Lower bounds from smaller clusters, for a trion on a neutral donor with hole mass 1.5 and electron mass 1 in a plane

Five point charges move in a continuous plane, with H = Σ pᵢ²/2mᵢ + Σᵢ<ⱼ qᵢqⱼ/rᵢⱼ and ħ = 1. Particles 1 to 5 have charges +1, +1, −1, −1, −1 and masses ∞, 1.5, 1, 1, 1. E is the bottom of the spectrum. No exclusion principle is imposed, as if identical particles were bosons or all had different internal states. Labels such as 13 name groups of particles. Bound E by splitting H.

Bounds are rounded outwards (lower ones down, upper ones up). Gaps, and percentages of them, come from the printed numbers.

If H is split into pieces, E is at least the sum of their ground energies. An attraction −g/r with kinetic energy νk²/2, where the momentum k is conjugate to the separation, has the ground energy −2g²/ν. An isolated pair has ν = 1/mᵢ + 1/mⱼ:
attracting pairs | g | ν | energy alone
13, 14, 15 | 1 | 1 | −2
23, 24, 25 | 1 | 5/3 | −1.2

Drop the repulsions (12, 34, 35, 45) and divide each particle's kinetic energy equally among its attractions. Rounded down, the pairs get ν₁₃ = ν₁₄ = ν₁₅ = 0.5; ν₂₃ = ν₂₄ = ν₂₅ = 13/18, so E ≥ −2[3 × 1/0.5 + 3 × 1/(13/18)] ≥ −20.308. Better, particle 2 gives 1/3 to 23, 1/3 to 24 and 1/3 to 25; 3 gives 0.61 to 13 and 0.39 to 23; 4 gives 0.61 to 14 and 0.39 to 24; 5 gives 0.61 to 15 and 0.39 to 25. Then ν₁₃ = ν₁₄ = ν₁₅ = 0.61; ν₂₃ = ν₂₄ = ν₂₅ = 0.6122, and E ≥ −2[3 × 1/0.61 + 3 × 1/0.6122] ≥ −19.637.

Any combination Σcₙpₙ with cⱼ − cᵢ = 1 (and c₁ = 0) is conjugate to the separation of i and j. A semidefinite program picks
k₁₃ = 0.187p₂ + p₃ + 0.052p₄ + 0.052p₅, ν₁₃ = 0.726
k₁₄ = 0.187p₂ + 0.052p₃ + p₄ + 0.052p₅, ν₁₄ = 0.726
k₁₅ = 0.187p₂ + 0.052p₃ + 0.052p₄ + p₅, ν₁₅ = 0.726
k₂₃ = −0.468p₂ + 0.532p₃ − 0.088p₄ − 0.088p₅, ν₂₃ = 0.898
k₂₄ = −0.468p₂ − 0.088p₃ + 0.532p₄ − 0.088p₅, ν₂₄ = 0.898
k₂₅ = −0.468p₂ − 0.088p₃ − 0.088p₄ + 0.532p₅, ν₂₅ = 0.898
To three decimals, Σνk² is 0.666p₂² + 0.998p₃² + 0.998p₄² + 0.998p₅² + 0.001p₂·p₃ + 0.001p₂·p₄ + 0.001p₂·p₅ + 0.001p₃·p₄ + 0.001p₃·p₅ + 0.001p₄·p₅, and twice the kinetic energy is 0.667p₂² + p₃² + p₄² + p₅². Unrounded, the latter minus the former is positive semidefinite. So E ≥ −2[3 × 1/0.726 + 3 × 1/0.898] ≥ −14.946.

A triple can also keep part of a repulsion. Each takes a positive part of the kinetic form, which fixes its three ν (rounded here, with their shares of the isolated values; the rest of each is spent in triples that lack that pair). Its energy is at least inf (hφ)/φ for its Hamiltonian h and any φ > 0 (Barta). Here log φ is a polynomial of 255 terms in compactified distances, and Bernstein expansions verify the infimum. With optimized shares:
134 (and likewise 135, 145): potential −0.39/r₁₃ − 0.39/r₁₄ + 0.48/r₃₄, with ν₁₃ = 0.3181 (32%), ν₁₄ = 0.3181 (32%), ν₃₄ = 0.5118 (26%). Its pair 13 alone would have −0.9563, and the triple is above −0.9696.
234 (and likewise 235, 245): potential −0.365/r₂₃ − 0.365/r₂₄ + 0.52/r₃₄, with ν₂₃ = 0.4029 (24%), ν₂₄ = 0.4029 (24%), ν₃₄ = 0.0283 (1.4%). Its pair 23 alone would have −0.6613, and the triple is above −0.6670.
123 (and likewise 124, 125): potential −0.22/r₁₃ − 0.27/r₂₃ + (1/3)/r₁₂, with ν₁₃ = 0.2425 (24%), ν₂₃ = 0.3410 (20%), ν₁₂ = 0.0134 (2.0%). Its pair 23 alone would have −0.4276, and the triple is above −0.4440.
So E ≥ −3 × 0.9696 − 3 × 0.6670 − 3 × 0.4440 ≥ −6.242.

From above, 300 correlated Gaussians give E ≤ −4.019, in ball arithmetic. Relative to that energy:
pieces | E ≥ | gap | seconds
pairs, equal shares | −20.308 | 405% | –
pairs, tuned shares | −19.637 | 389% | –
pairs, mixed momenta | −14.946 | 272% | 0.02
triples | −6.242 | 55% | 76
Thus −6.242 ≤ E ≤ −4.019, from the row for triples. Triples close 80% of the gap that pairs leave.

The rest is uncertified. The triples' own trial energies add up to −6.174, so up to about 3.1% of their gap comes from bounding them, and the rest from the splitting. With the repulsions dropped, the best triples would give about −14.0. In the Gaussian state the repulsion is 1.54 (12) and 3.63 (34, 35, 45), or 47% of the pairs' gap of 10.927. Each triple's mean in that state exceeds its bound. The last column is the loss, relative to |E|, of the best splitting without that triple and its copies.
triple | mean | excess, over all copies | loss without it
134 (×3) | −0.7590 | 0.6318 | 55%
234 (×3) | −0.3337 | 0.9999 | 47%
123 (×3) | −0.2471 | 0.5907 | 39%

The relaxations' optimal ⟨1/r⟩, beside the Gaussian state's:
pairs | coupling | pairs' optimum | triples' optimum | Gaussians
12 | +1 | dropped | 0.98 | 1.54
13, 14, 15 | −1 | 5.51 | 2.8 | 2.54
23, 24, 25 | −1 | 4.45 | 2.2 | 1.86
34, 35, 45 | +1 | dropped | 0.55 | 1.21